The order of the levels of the Cornell potential for strangeonium

In the continuum in three dimensions, H = −2∇² + V(r), in GeV and GeV⁻¹, for two quarks of mass 0.5, with V(r) = −0.6/r + 0.2r. A level's label starts with its number of radial nodes plus one. In what order do the lowest levels come, and how short a proof does each step have?

Bounds are rounded outwards (lower ones down, upper ones up), and each staircase's heights away from the curve that it bounds, sometimes with an extra margin. Gaps between levels come from the printed numbers.

At a fixed energy ε, w = √r times the radial function obeys w″ = Qw in the variable ln r, with Q = (ℓ + ½)² + 0.5r²(V − ε). By Sturm's theorem its zeros count the sector's levels below ε, and raising Q can only remove zeros. So a staircase above Q can prove that one level is below ε, and a staircase below Q that the next is above. The table lists consecutive levels from a validated integration, with the running number of states, not counting spin. It then gives the uncertified kinetic energy, the gap to the next level, between the middles of their intervals and relative to the lower one's kinetic energy, a separating ε, and the fewest steps found for the two staircases, with at most 60 each and round radii.

level | E between | states | ⟨T⟩ | gap | ε | steps
1s | 0.7567 and 0.7568 | 1 | 0.432 | 126% | 1.1 | 6 + 3
1p | 1.3015 and 1.3016 | 4 | 0.535 | 55% | 1.4 | 12 + 10
2s | 1.5937 and 1.5938 | 5 | 0.647 | 20% | 1.66 | 35 + 11
1d | 1.7207 and 1.7208 | 10 | 0.648 | 41% | 1.8 | 13 + 8
2p | 1.9881 and 1.9882 | 13 | 0.742 | 13% | 2.04 | 39 + 13
1f | 2.0866 and 2.0867 | 20 | 0.756 | 21% | 2.13 | 20 + 26
3s | 2.2443 and 2.2444 | 21 | 0.840 | 11% | – | none found
2d | 2.3325 and 2.3326 | 26 | 0.840 | 10% | 2.39 | 31 + 20
1g | 2.4198 and 2.4199 | 35 | 0.858 | – | – | –

Three of these pairs of staircases are written out below. On a step of height ±k², let a be k times its length in ln r. Then y = w′/w becomes k(y + k tanh a)/(k + y tanh a) for +k², and k(y − k tan a)/(k + y tan a) for −k². A finite first step starts w at y = k, and the last step adds a zero if it's entered with y < −k. A wall is an infinitely high step, which starts w at zero or ends the count. Each row gives the radius where a step ends, its height (proved in interval arithmetic), a, the new y and the zeros so far. The proof itself uses unrounded a and y.

For 1s < 1.1, Q = 0.05(5 − 6r − 11r² + 2r³), and a staircase above Q must give at least one zero:
r | height | a | y | zeros
0.89 | 0.26 | – | 0.5099 | 0
1.55 | −0.38 | 0.3420 | 0.2244 | 0
2.3 | −1.16 | 0.4251 | −0.2405 | 0
5.2 | −2.12 | 1.188 | −6.530 | 0
8.2 | 15.95 | 1.819 | 4.972 | 1
∞ | wall | – | – | 1

For 1p > 1.1, Q = 0.05(45 − 6r − 11r² + 2r³), and a staircase below Q must give no zeros:
r | height | a | y | zeros
1.8 | 0.51 | – | 0.7141 | 0
6.9 | −1.36 | 1.567 | −1.888 | 0
∞ | 6.84 | – | k ≈ 2.615 | 0

For 1p < 1.4, Q = 0.05(45 − 6r − 14r² + 2r³), and a staircase above Q must give at least one zero:
r | height | a | y | zeros
1.35 | 2.26 | – | 1.503 | 0
1.95 | 0.82 | 0.3330 | 1.170 | 0
2.45 | −0.25 | 0.1141 | 0.8775 | 0
2.9 | −1.21 | 0.1855 | 0.5837 | 0
3.4 | −2.06 | 0.2283 | 0.2286 | 0
3.9 | −2.93 | 0.2349 | −0.1753 | 0
5.7 | −3.63 | 0.7230 | −2.021 | 0
6.5 | −1.81 | 0.1767 | −3.090 | 0
7.5 | 2.82 | 0.2403 | −4.757 | 0
8.8 | 13.55 | 0.5884 | −8.876 | 0
11.5 | 58.32 | 2.044 | 12.04 | 1
∞ | wall | – | – | 1

For 2s > 1.4, Q = 0.05(5 − 6r − 14r² + 2r³), and a staircase below Q must give at most one zero:
r | height | a | y | zeros
0.265 | 0.12 | – | 0.3464 | 0
0.57 | −0.14 | 0.2866 | 0.1855 | 0
0.9 | −0.52 | 0.3294 | −0.05603 | 0
1.25 | −1.03 | 0.3334 | −0.4155 | 0
1.7 | −1.8 | 0.4125 | −1.160 | 0
2.3 | −2.93 | 0.5174 | −3.474 | 0
7 | −6.27 | 2.787 | −1.682 | 1
8.5 | −1.86 | 0.2648 | −3.083 | 1
11 | 8.53 | 0.7530 | −3.733 | 1
∞ | 45.34 | – | k ≈ 6.733 | 1

For 1d < 1.8, Q = 6.25 − 0.3r − 0.9r² + 0.1r³, and a staircase above Q must give at least one zero:
r | height | a | y | zeros
2.2 | 6.26 | – | 2.502 | 0
3 | 2.3 | 0.4704 | 1.838 | 0
3.6 | −0.04 | 0.03646 | 1.371 | 0
4.1 | −1.82 | 0.1755 | 0.9589 | 0
4.6 | −3.21 | 0.2062 | 0.5254 | 0
5.2 | −4.44 | 0.2583 | −0.02942 | 0
7 | −5.58 | 0.7022 | −2.049 | 0
7.7 | −3.76 | 0.1848 | −3.006 | 0
8.4 | −0.5 | 0.06153 | −4.131 | 0
9.3 | 6.06 | 0.2506 | −5.998 | 0
10.5 | 19.64 | 0.5378 | −11.40 | 0
14 | 100.06 | 2.878 | 11.02 | 1
∞ | wall | – | – | 1

For 2p > 1.8, Q = 0.05(45 − 6r − 18r² + 2r³), and a staircase below Q must give at most one zero:
r | height | a | y | zeros
1.15 | 0.8 | – | 0.8944 | 0
1.75 | −0.5 | 0.2969 | 0.4889 | 0
2.3 | −2 | 0.3865 | −0.07594 | 0
2.9 | −3.8 | 0.4519 | −1.042 | 0
3.6 | −5.9 | 0.5252 | −3.259 | 0
8.7 | −10.4 | 2.846 | −1.740 | 1
10.5 | −2.7 | 0.3090 | −3.421 | 1
∞ | 15.6 | – | k ≈ 3.950 | 1